16 free fermions in a polyomino of 16 squares

· · · · · · A ·
B C D E F G H I
J K L M N O P ·

A to P are unit squares. Spinless fermions fill the lowest 16 levels λₙ of the continuum −∇² in their union, which has hard walls. Bound each level and the total energy. Do these levels obey Pólya's conjecture?

Bounds are rounded outwards (lower ones down, upper ones up), and the levels' ratios to Pólya's bound are rounded down. Gaps and percentages come from the printed bounds.

With area 16, the Li–Yau bound on the sum is 2π×16²/16 ≥ 100.5. Cutting the region into rectangles, and freeing each side that isn't entirely wall, lowers every level. A rectangle's levels are π² times the sum of (half-waves/length)² along x and y:

piece | size | hard on | levels/π²
A | 1×1 | left, right, top | 1 + (1/2)² = 5/4; too high: 1 + (3/2)² = 13/4
BCDEFGJKLMNO | 6×2 | left, bottom, top | (1/12)² + (1/2)² = 37/144; (1/4)² + (1/2)² = 5/16; (5/12)² + (1/2)² = 61/144; (7/12)² + (1/2)² = 85/144; (3/4)² + (1/2)² = 13/16; (1/12)² + 1 = 145/144; (1/4)² + 1 = 17/16; (11/12)² + (1/2)² = 157/144; (5/12)² + 1 = 169/144; (7/12)² + 1 = 193/144; (13/12)² + (1/2)² = 205/144; too high: (3/4)² + 1 = 25/16
HP | 1×2 | bottom | 0 + (1/4)² = 1/16; 0 + (3/4)² = 9/16; 1 + (1/4)² = 17/16; too high: 0 + (5/4)² = 25/16
I | 1×1 | right, bottom, top | (1/2)² + 1 = 5/4; too high: (3/2)² + 1 = 13/4

Hard partitions raise every level:

piece | size | levels/π²
A, I | 1×1 | 1 + 1 = 2; too high: 1 + 2² = 5
BCDEFGHJKLMNOP | 7×2 | (1/7)² + (1/2)² = 53/196; (2/7)² + (1/2)² = 65/196; (3/7)² + (1/2)² = 85/196; (4/7)² + (1/2)² = 113/196; (5/7)² + (1/2)² = 149/196; (6/7)² + (1/2)² = 193/196; (1/7)² + 1 = 50/49; (2/7)² + 1 = 53/49; (3/7)² + 1 = 58/49; 1 + (1/2)² = 5/4; (4/7)² + 1 = 65/49; (5/7)² + 1 = 74/49; (8/7)² + (1/2)² = 305/196; (6/7)² + 1 = 85/49; (9/7)² + (1/2)² = 373/196; 1 + 1 = 2

Crouzeix–Raviart levels μₙ on triangles of diameter at most h give 1/λₙ ≤ 1/μₙ + (0.1893h)² (Liu). This proves λ₁₈ ≥ 19.3, which lets the Lehmann–Goerisch method turn 17 piecewise polynomial Ritz functions into lower bounds. Level by level, there are four lower bounds and two upper ones:

n | ≥ cut | ≥ enclosing 8×3 box | ≥ Liu | ≥ Lehmann | ≤ Ritz | ≤ partitioned
1 | 0.61 | 1.25 | 2.64 | 2.65104 | 2.65105 | 2.67
2 | 2.53 | 1.71 | 3.19 | 3.20505 | 3.20506 | 3.28
3 | 3.08 | 2.48 | 4.10 | 4.13394 | 4.13396 | 4.29
4 | 4.18 | 3.56 | 5.38 | 5.43149 | 5.43150 | 5.70
5 | 5.55 | 4.54 | 6.98 | 7.05180 | 7.05182 | 7.51
6 | 5.82 | 4.95 | 8.66 | 8.77520 | 8.77524 | 9.72
7 | 8.01 | 5.00 | 9.90 | 9.98875 | 9.98880 | 10.08
8 | 9.93 | 5.77 | 10.19 | 10.29091 | 10.29096 | 10.68
9 | 10.48 | 6.64 | 10.84 | 10.94667 | 10.94673 | 11.69
10 | 10.48 | 6.85 | 11.69 | 11.82625 | 11.82632 | 12.34
11 | 10.76 | 8.24 | 12.42 | 12.57476 | 12.57485 | 13.10
12 | 11.58 | 8.65 | 13.43 | 13.62022 | 13.62034 | 14.91
13 | 12.33 | 9.93 | 14.19 | 14.42895 | 14.42912 | 15.36
14 | 12.33 | 10.02 | 15.20 | 15.42941 | 15.42958 | 17.13
15 | 13.22 | 10.48 | 15.60 | 15.82599 | 15.82634 | 18.79
16 | 14.05 | 10.96 | 17.13 | 17.42741 | 17.42797 | 19.74

Below, bracketing sums the cut and partitioned columns, and the finer Liu row and the last row sum theirs. The other rows are separate runs. Rows with a polynomial degree use Lehmann–Goerisch and Ritz, on meshes that are plain or graded towards the re-entrant corners. Liu's totals are compared with the last upper bound.

method | size | total ≥ | total ≤ | gap/upper | time
bracketing | 4 and 3 pieces | 134 | 177 | 24% | –
Liu, h = 0.50 | 362 edges | 137.9 | – | 16% | 60 ms
Liu, h = 0.13 | 6056 edges | 161.5 | – | 1.3% | 0.8 s
degree 2 | 107 functions | no bound, as Ritz value 17 is 20.78 | 170.8 | – | 8 ms
degree 3 | 256 functions | 157.5 | 164.3 | 4.1% | 30 ms
degree 3, graded | 562 functions | 160.2 | 164.0 | 2.3% | 50 ms
degree 5, graded | 2486 functions | 163.6078 | 163.6097 | 0.0012% | 0.2 s

Pólya's λₙ ≥ 4πn/16 holds for all 16: in order, the levels are at least 3.37, 2.04, 1.75, 1.72, 1.79, 1.86, 1.81, 1.63, 1.54, 1.50, 1.45, 1.44, 1.41, 1.40, 1.34, 1.38 times as high. Summed, it would give 106.8, or 65% of the last upper bound.